Klein–Gordon levels of a pion bound to a Gaussian Au nucleus, from both sides

In the continuum in three dimensions (ħ = c = 1, unit mass), (E − V)²ψ = (1 − ∇²)ψ with V = −0.577 erf(0.32r)/r. This models a fixed nucleus with Z = 79, with rounded parameters and no other forces, and mc² is taken as 139.6 MeV. Bound the lowest positive E for ℓ = 0, ℓ = 1 and ℓ = 2. Errors are relative to the binding energy 1 − E.

Bounds are rounded outwards (lower ones down, upper ones up). Errors come from the printed numbers.

In each sector, and for any φ(r), completing a square gives 1 − ∇² ≥ M = 1 + φ′ + (2ℓ + 2)φ/r − φ². A solution needs (E − V)² ≥ M somewhere, and V ≤ 0, so E ≥ inf L with L = V + √M. From above, a trial energy E < 1 is at or above the level once ⟨(E − V)²⟩ ≥ 1 + ⟨p²⟩ in some state, so any reduced radial function u gives E ≤ ⟨V⟩ + √(1 + ⟨p²⟩ − ⟨V²⟩ + ⟨V⟩²). From a simple start, and with coefficients from convex optimization, each step adds the term that does best and can be rounded and proved in interval arithmetic, with near ties going to the shorter formula. A few of the others, picked by rank, are compared with it, using unrounded and uncertified optima. The tables give L at a few radii, the lower bound's error, and the time to round and prove it. Errors are measured from the middle of a validated node count's interval.

Take ℓ = 0. A point nucleus gives no bound, since 0.577 > 0.5.
1. With φ = 0.3, M = 0.6/r + 0.91 and L ≥ 0.8936, tightest at r ≈ 3.4.
2. Adding r e^(−0.1r) removes 88% of the error. That gain would be 96% as large with r/√(25 + r²) and 29% with 1/(10 + r). With φ = 0.02 + 0.093r e^(−0.1r), M = 0.04/r + 0.9996 + 0.279e^(−0.1r) − 0.01302r e^(−0.1r) − 0.008649r²e^(−0.2r) and L ≥ 0.9124, tightest at r ≈ 2.7 and 9.7.
3. Adding r/(25 + r²) removes 51% of the error. That gain would be 84% as large with r e^(−0.05r) and 34% with r e^(−0.5r). The constant drops out. With φ = 0.085r e^(−0.1r) + 0.45r/(25 + r²), M = 1 + 0.255e^(−0.1r) − 0.0085r e^(−0.1r) − 0.007225r²e^(−0.2r) + 1.35/(25 + r²) − 0.0765r²e^(−0.1r)/(25 + r²) − 1.1025r²/(25 + r²)² and L ≥ 0.9137, tightest at r ≈ 3.3.
4. Adding r/(4 + r²) removes 65% of the error. That gain would be 91% as large with r/√(4 + r²) and under 1% with a constant. With φ = 0.079r e^(−0.1r) + 0.72r/(25 + r²) − 0.068r/(4 + r²), φ′ + 2φ/r = 0.0079(30 − r)e^(−0.1r) + 0.72(75 + r²)/(25 + r²)² − 0.068(12 + r²)/(4 + r²)² and L ≥ 0.9145, tightest at r ≈ 3.3 and 7.4.
A node count gives 0.9149375 < E < 0.9149376.
step | L(0.9) | L(2.5) | L(4.5) | L(7.3) | L(10) | error | time
1 | 1.0529 | 0.9011 | 0.8986 | 0.9171 | 0.9272 | 25% | 10 ms
2 | 0.9297 | 0.9126 | 0.9153 | 0.9144 | 0.9125 | 3.0% | 50 ms
3 | 0.9242 | 0.9145 | 0.9143 | 0.9141 | 0.9149 | 1.5% | 90 ms
4 | 0.91460 | 0.91469 | 0.91472 | 0.91450 | 0.91633 | 0.51% | 0.2 s
u = r e^(−0.27r) has ⟨p²⟩ = 0.0729, ⟨V⟩ ≈ −0.11700 and ⟨V²⟩ ≈ 0.01573, so the root is about 1.03482 and E ≤ 0.9179 (3.5%). u = r e^(−0.422√(r² + 25)) has ⟨p²⟩ ≈ 0.0797428, ⟨V⟩ ≈ −0.1233877 and ⟨V²⟩ ≈ 0.0168044, so the root is about 1.0383462 and E ≤ 0.914959 (0.025%). The Schrödinger level, near 0.91646 with its rest mass, is too high by about 1.8%.

Take ℓ = 1. As V ≥ −0.577/r, N = ½ + √(2.25 − 0.332929) ≈ 1.88458 gives E ≥ N/√(N² + 0.332929) ≥ 0.9561 (11%).
1. With φ = 0.288, M = 1.152/r + 0.917056 and L ≥ 0.9575, tightest at r ≈ 6.2 and ∞.
2. Adding e^(−0.5r) removes 72% of the error. That gain would be 65% as large with r e^(−r). With φ = 0.279 − 0.279e^(−0.5r), M = 1.116/r + 0.922159 − 1.116e^(−0.5r)/r + 0.295182e^(−0.5r) − 0.077841e^(−r) and L ≥ 0.95962, tightest at r ≈ 6.6.
3. Adding e^(−2r) removes 78% of the error. That gain would be 99% as large with r/√(1 + r²). With φ = 0.2742 − 0.398e^(−0.5r) + 0.7e^(−2r), M = 1.0968/r + 0.92481436 − 1.592e^(−0.5r)/r + 0.4172632e^(−0.5r) − 0.158404e^(−r) + 2.8e^(−2r)/r − 1.78388e^(−2r) + 0.5572e^(−2.5r) − 0.49e^(−4r) and L ≥ 0.96025, tightest at r ≈ 1.7, 5.1 and 9.7.
A node count gives 0.96042952 < E < 0.96042953.
step | L(3) | L(5.3) | L(8.6) | L(13) | L(20) | error | time
1 | 0.9819 | 0.9580 | 0.9581 | 0.9584 | 0.9584 | 7.4% | 30 ms
2 | 0.96958 | 0.95984 | 0.95963 | 0.95977 | 0.96007 | 2.0% | 70 ms
3 | 0.96170 | 0.96026 | 0.96027 | 0.96042 | 0.96093 | 0.45% | 0.2 s
u = r² e^(−0.26r) has ⟨p²⟩ = 0.0676, ⟨V⟩ ≈ −0.072026 and ⟨V²⟩ ≈ 0.006259, so the root is about 1.032729 and E ≤ 0.96071 (0.71%). u = r² e^(−0.282√(r² + 9)) has ⟨p²⟩ ≈ 0.06845237, ⟨V⟩ ≈ −0.07274717 and ⟨V²⟩ ≈ 0.00627541, so the root is about 1.03318397 and E ≤ 0.9604368 (0.018%).

Take ℓ = 2. As V ≥ −0.577/r, N = ½ + √(6.25 − 0.332929) ≈ 2.93250 gives E ≥ N/√(N² + 0.332929) ≥ 0.981187 (0.35%).
1. With φ = 0.1965, M = 1.179/r + 0.96138775 and L ≥ 0.9805, tightest at r ≈ 6.2 and ∞.
2. Adding r/(25 + r²) removes 93% of the error. That gain would be 99% as large with r/(5 + r). With φ = 0.1923 + 0.082r/(25 + r²), M = 1.1538/r + 0.96302071 + 0.574/(25 + r²) − 0.0315372r/(25 + r²) − 0.170724r²/(25 + r²)² and L ≥ 0.981198, tightest at r ≈ 19.
3. Adding r e^(−r) removes 53% of the error. That gain would be 31% as large with r/√(400 + r²). With φ = 0.1928 + 0.065r/(25 + r²) − 0.3r e^(−r), M = 1.1568/r + 0.96282816 + 0.455/(25 + r²) − 0.025064r/(25 + r²) − 2.1e^(−r) + 0.41568r e^(−r) − 0.134225r²/(25 + r²)² + 0.039r²e^(−r)/(25 + r²) − 0.09r²e^(−2r) and L ≥ 0.981227, tightest at r ≈ 11 and 27.
A node count gives 0.98125302 < E < 0.98125303.
step | L(6) | L(11) | L(17) | L(25) | L(40) | error | time
1 | 0.98052 | 0.98126 | 0.98131 | 0.98118 | 0.98100 | 4.0% | 30 ms
2 | 0.981492 | 0.981227 | 0.981200 | 0.981206 | 0.981235 | 0.29% | 90 ms
3 | 0.981660 | 0.981228 | 0.981231 | 0.981230 | 0.981230 | 0.14% | 0.2 s
u = r³ e^(−0.2r) has ⟨p²⟩ = 1/25 = 0.04, ⟨V⟩ ≈ −0.0384014 and ⟨V²⟩ ≈ 0.0017561, so the root is about 1.0196659 and E ≤ 0.981265 (0.064%). u = r^3.03 e^(−0.198r) has ⟨p²⟩ ≈ 0.03843229, ⟨V⟩ ≈ −0.03764831 and ⟨V²⟩ ≈ 0.00168585, so the root is about 1.01890325 and E ≤ 0.9812550 (0.011%).

Without the node counts, the best bounds above put the steps from one of these levels to the next between 6.322 and 6.413 MeV, and between 2.902 and 2.933 MeV.